6 to 36 fermions held together by a power-law potential

N identical fermions move in the three-dimensional continuum at zero total momentum, with H = Σpᵢ²/2m + Σv(rᵢⱼ) over all pairs and v(r) = r⁴. Units are ħ = m = 1. They have two spin states. Bound the bottom E of the spectrum when these hold 3 + 3, 4 + 3, 10 + 9 or 18 + 18 particles.

Bounds are rounded outwards (lower ones down, upper ones up), with each boson energy in the summary rounded up. Gaps come from the printed numbers.

Pairs. At zero total momentum H is the sum over pairs of ap² + v with a = 2/N (Hall–Post), so an even pair is above that operator's lowest even level, and an odd pair above its lowest odd one. Even pairs outnumber odd ones by at most Σ(column − row) over the Young diagram whose columns are the spin populations.
Stars. H is also half the sum, over each choice of a central particle, of the others moving independently around it in ap² + v with a = 1/(N − 1) (Lévy-Leblond). They must fill its levels by Pauli's rule. Let Fₙ be the sum of the lowest n states; labels such as 1p count the levels within a partial wave. A spin state with n particles then contributes [(N − n)Fₙ + nFₙ₋₁]/2.
Upper bounds come from determinants of oscillator orbitals, the lowest being exp(−r²/2s), filled in the order x, y, z, xx, xy, xz, yy, …. With Q quanta, their internal kinetic energy is (Q + (3/2)(N − 1))/2s, and their potential energy is a sum of Talmi integrals Iₖ, the means of v in the densities r²ᵏ exp(−r²/2s). As v is convex in r², any tangent α + λr² lies below it, and that solvable problem bounds E from the same side (envelope theory).

N = 3 + 3. At a = 1/3 the even and odd levels are at least 1.826 and 3.417. The diagram gives −3, so at least 9 of the 15 pairs are odd, and E ≥ 6 × 1.826 + 9 × 3.417 ≥ 41.70. At a = 1/5 the lowest states are at or above 1.299 (1s) and 2.431 (1p ×3), so E ≥ 3 F₃ + 3 F₂ = 3 × 6.161 + 3 × 3.730 ≥ 29.67. The determinant has Q = 4 and ⟨H⟩ = 5.75/s + 5I₀ + 8I₁ + 2I₂. At s = 0.181, I₀, I₁, … ≈ 0.4914, 1.147, 2.064, so ⟨H⟩ ≈ 31.77 + 15.76 and E ≤ 47.53. The tangent at r = 0.98 has α ≈ −0.9224 and λ ≈ 1.921, so E ≥ 15α + 11.5√(12λ) ≥ 41.37.

N = 4 + 3. At a = 2/7 the even and odd levels are at least 1.648 and 3.083. The diagram gives −6, so on average at least 13.5 of the 21 pairs are odd, and E ≥ 7.5 × 1.648 + 13.5 × 3.083 ≥ 53.98. At a = 1/6 the lowest states are at or above 1.150 (1s) and 2.152 (1p ×3), so E ≥ 1.5 F₄ + 4 F₃ + 1.5 F₂ = 1.5 × 7.606 + 4 × 5.454 + 1.5 × 3.302 ≥ 38.17. The determinant has Q = 5 and ⟨H⟩ = 7/s + 6I₀ + (25/2)I₁ + (5/2)I₂. At s = 0.172, I₀, I₁, … ≈ 0.443760, 1.03544, 1.86379, so ⟨H⟩ ≈ 40.70 + 20.27 and E ≤ 60.97. The tangent at r = 0.958 has α ≈ −0.84229 and λ ≈ 1.8355, so E ≥ 21α + 14√(14λ) ≥ 53.28.

N = 10 + 9. At a = 2/19 the even and odd levels are at least 0.847 and 1.584. The diagram gives −72, so on average at least 121.5 of the 171 pairs are odd, and E ≥ 49.5 × 0.847 + 121.5 × 1.584 ≥ 234.3. At a = 1/18 the lowest states are at or above 0.553 (1s), 1.034 (1p ×3), 1.578 (1d ×5) and 1.695 (2s), so E ≥ 4.5 F₁₀ + 10 F₉ + 4.5 F₈ = 4.5 × 13.240 + 10 × 11.545 + 4.5 × 9.967 ≥ 219.8. The determinant has Q = 28 and ⟨H⟩ = 27.5/s + (111/4)I₀ + (1553/16)I₁ − (297/16)I₂ + (847/16)I₃ + (189/16)I₄. At s = 0.113, I₀, I₁, … ≈ 0.191535, 0.446915, 0.804447, 1.26413, 1.82597, so ⟨H⟩ ≈ 243.4 + 122.3 and E ≤ 365.7. The tangent at r = 0.889 has α ≈ −0.6246 and λ ≈ 1.581, so E ≥ 171α + 55√(38λ) ≥ 319.4.

N = 18 + 18. At a = 1/18 the even and odd levels are at least 0.553 and 1.034. The diagram gives −288, so at least 459 of the 630 pairs are odd, and E ≥ 171 × 0.553 + 459 × 1.034 ≥ 569.1. At a = 1/35 the lowest states are at or above 0.355 (1s), 0.664 (1p ×3), 1.013 (1d ×5), 1.088 (2s), 1.394 (1f ×7) and 1.498 (2p ×3), so E ≥ 18 F₁₈ + 18 F₁₇ = 18 × 19.756 + 18 × 18.258 ≥ 684.2. The determinant has Q = 78 and ⟨H⟩ ≈ 65.25/s + 52740 s². At s = 0.0852, ⟨H⟩ ≈ 765.85 + 382.84 and E ≤ 1148.7. The tangent at r = 0.854 has α ≈ −0.53190 and λ ≈ 1.4586, so E ≥ 630α + 130.5√(72λ) ≥ 1002.2.

Summary. The first bound puts every pair in the even level. The gap is between the best lower bound and the upper one, relative to the trial state's kinetic energy.
N | no Pauli rule | parity | stars | envelope | upper bound | gap
3 + 3 | 27.39 | 41.70 | 29.67 | 41.37 | 47.53 | 18% (parity)
4 + 3 | 34.60 | 53.98 | 38.17 | 53.28 | 60.97 | 17% (parity)
10 + 9 | 144.8 | 234.3 | 219.8 | 319.4 | 365.7 | 19% (envelope)
18 + 18 | 348.3 | 569.1 | 684.2 | 1002.2 | 1148.7 | 19% (envelope)
Subtracting the energy of a Gaussian state of as many bosons proves that antisymmetry costs at least 41.70 − 27.75 = 13.95 for N = 6, 53.98 − 35.05 = 18.93 for N = 7, 319.4 − 146.7 = 172.7 for N = 19 and 1002.2 − 353.0 = 649.2 for N = 36.